Which solvable potential comes closest to a potential that changes its power?

In the continuum in three dimensions, H = −∇² + V(r) (ħ = 1, mass ½), with V(r) = 0.5r²/(1 + r). With n radial nodes, bound the levels (n = 0, ℓ = 0), (n = 0, ℓ = 1), (n = 1, ℓ = 0) and (n = 1, ℓ = 1) by pointwise comparison with solvable potentials. Errors, in brackets, are relative to the kinetic energy.

Bounds are rounded outwards (lower ones down, upper ones up). Errors and the gap come from the printed numbers.

Let U be V plus the centrifugal term. If U − W ≥ c everywhere, min–max puts each level above c plus W's level, and U − W ≤ c puts it below. Each c is proved in interval arithmetic, for rounded parameters. Only some of the forms tried are listed. On each side the last is the best, leaving aside any that barely improves on a simpler one. Errors are measured from the middle of the node count's interval.

For n = 0, ℓ = 0, U = 0.5r²/(1 + r), and a validated node count gives 1.1551 < E < 1.1552, with a kinetic energy near 0.455.
- The Coulomb form, W = s(s − 1)/r² − b/r, has the level −b²/(2n + 2s)². With s = 1 and b = 1.2: W = −1.2/r and U − W ≥ 1.2408, tightest at r ≈ 1.7. Adding −(1.2/2)² ≈ −0.3600 gives E ≥ 0.880 (60%).
- The Pöschl–Teller form, W = α²s(s − 1)/sinh²(αr) − α²b(b + 1) sech²(αr), has the level −α²(b − s − 2n)² if b > s + 2n. With α = 0.26, s = 0.97 and b = 5.43: W = −0.00196716/sinh²(0.26r) − 2.36024724 sech²(0.26r) and U − W ≥ 2.482, tightest at r ≈ 0.83 and 2.9. Adding −(0.26·4.46)² ≈ −1.3447 gives E ≥ 1.137 (4.0%).
- From below, the search found no gain from moving s away from 1 in the Coulomb form.
- The oscillator form, W = s(s − 1)/r² + b²r², has the level b(4n + 2s + 1). With s = 1 and b = 0.323: W = 0.104329r² and U − W ≤ 0.2515, tightest at r ≈ 2.2. Adding 0.323·3 ≈ 0.9690 gives E ≤ 1.221 (14%).
- From above, the search found no gain from moving s away from 1 in the oscillator form.
The gap is 18%. This is how far the two best curves lie from U:
r | 0.53 | 1.1 | 1.9 | 3 | 4.2
probability inside r | 2% | 15% | 48% | 85% | 98%
Pöschl–Teller, below | 0.029 | 0.007 | 0.014 | 0.0004 | 0.074
oscillator, above | 0.189 | 0.090 | 0.006 | 0.065 | 0.396

For n = 0, ℓ = 1, U = 0.5r²/(1 + r) + 2/r², and a validated node count gives 1.75607 < E < 1.75608, with a kinetic energy near 0.674.
- Coulomb, with s = 2 and b = 3.08: W = 2/r² − 3.08/r and U − W ≥ 2.1234, tightest at r ≈ 2.6. Adding −(3.08/4)² ≈ −0.5929 gives E ≥ 1.530 (34%).
- Pöschl–Teller, with α = 0.18, s = 1.92 and b = 9.77: W = 0.05723136/sinh²(0.18r) − 3.40922196 sech²(0.18r) and U − W ≥ 3.74347, tightest at r ≈ 1.7 and 3.9. Adding −(0.18·7.85)² ≈ −1.99657 gives E ≥ 1.7469 (1.4%).
- Oscillator, with s = 2 and b = 0.281: W = 2/r² + 0.078961r² and U − W ≤ 0.4145, tightest at r ≈ 3.0. Adding 0.281·5 ≈ 1.4050 gives E ≤ 1.820 (9.5%).
- The trigonometric Rosen–Morse form, W = s(s − 1)α²/sin²(αr) − bα cot(αr), has the level −b²/(2n + 2s)² + α²(n + s)² inside a wall at π/α. With α = 0.37, s = 2.65 and b = 3.42: W = 0.59859525/sin²(0.37r) − 1.2654 cot(0.37r) and U − W ≤ 1.2382, tightest at r ≈ 1.8 and 3.8. Adding 0.9805² − (3.42/5.3)² ≈ 0.5450 gives E ≤ 1.784 (4.1%).

For n = 1, ℓ = 0, U = 0.5r²/(1 + r), and a validated node count gives 2.2098 < E < 2.2099, with a kinetic energy near 0.829.
- Pöschl–Teller, with α = 0.19, s = 0.96 and b = 9.36: W = −0.00138624/sinh²(0.19r) − 3.50060256 sech²(0.19r) and U − W ≥ 3.6582, tightest at r ≈ 0.80 and 4.4. Adding −(0.19·6.4)² ≈ −1.4787 gives E ≥ 2.179 (3.7%).
- Oscillator, with s = 1 and b = 0.254: W = 0.064516r² and U − W ≤ 0.5732, tightest at r ≈ 3.7. Adding 0.254·7 ≈ 1.7780 gives E ≤ 2.352 (17%).
- Trigonometric Rosen–Morse, with α = 0.41, s = 1.61 and b = 2.31: W = 0.16509101/sin²(0.41r) − 0.9471 cot(0.41r) and U − W ≤ 1.3979, tightest at r ≈ 0.93 and 4.6. Adding 1.0701² − (2.31/5.22)² ≈ 0.9493 gives E ≤ 2.348 (17%).

For n = 1, ℓ = 1, U = 0.5r²/(1 + r) + 2/r², and a validated node count gives 2.6905 < E < 2.6906, with a kinetic energy near 0.998.
- Coulomb, with s = 2 and b = 5.36: W = 2/r² − 5.36/r and U − W ≥ 2.8899, tightest at r ≈ 3.4. Adding −(5.36/6)² ≈ −0.7980 gives E ≥ 2.091 (60%).
- Pöschl–Teller, with α = 0.15, s = 1.92 and b = 13.4: W = 0.039744/sinh²(0.15r) − 4.3416 sech²(0.15r) and U − W ≥ 4.6927, tightest at r ≈ 5.3. Adding −(0.15·9.48)² ≈ −2.0221 gives E ≥ 2.670 (2.1%).
- Oscillator, with s = 2 and b = 0.234: W = 2/r² + 0.054756r² and U − W ≤ 0.7326, tightest at r ≈ 4.4. Adding 0.234·9 ≈ 2.1060 gives E ≤ 2.839 (15%).
- Trigonometric Rosen–Morse, with α = 0.31, s = 2.8 and b = 4.5: W = 0.484344/sin²(0.31r) − 1.395 cot(0.31r) and U − W ≤ 1.7132, tightest at r ≈ 1.6 and 5.3. Adding 1.178² − (4.5/7.6)² ≈ 1.0371 gives E ≤ 2.751 (6.1%).

By these comparisons, the step from (n = 0, ℓ = 1) up to (n = 1, ℓ = 0) is between 0.39 and 0.61, which proves their order.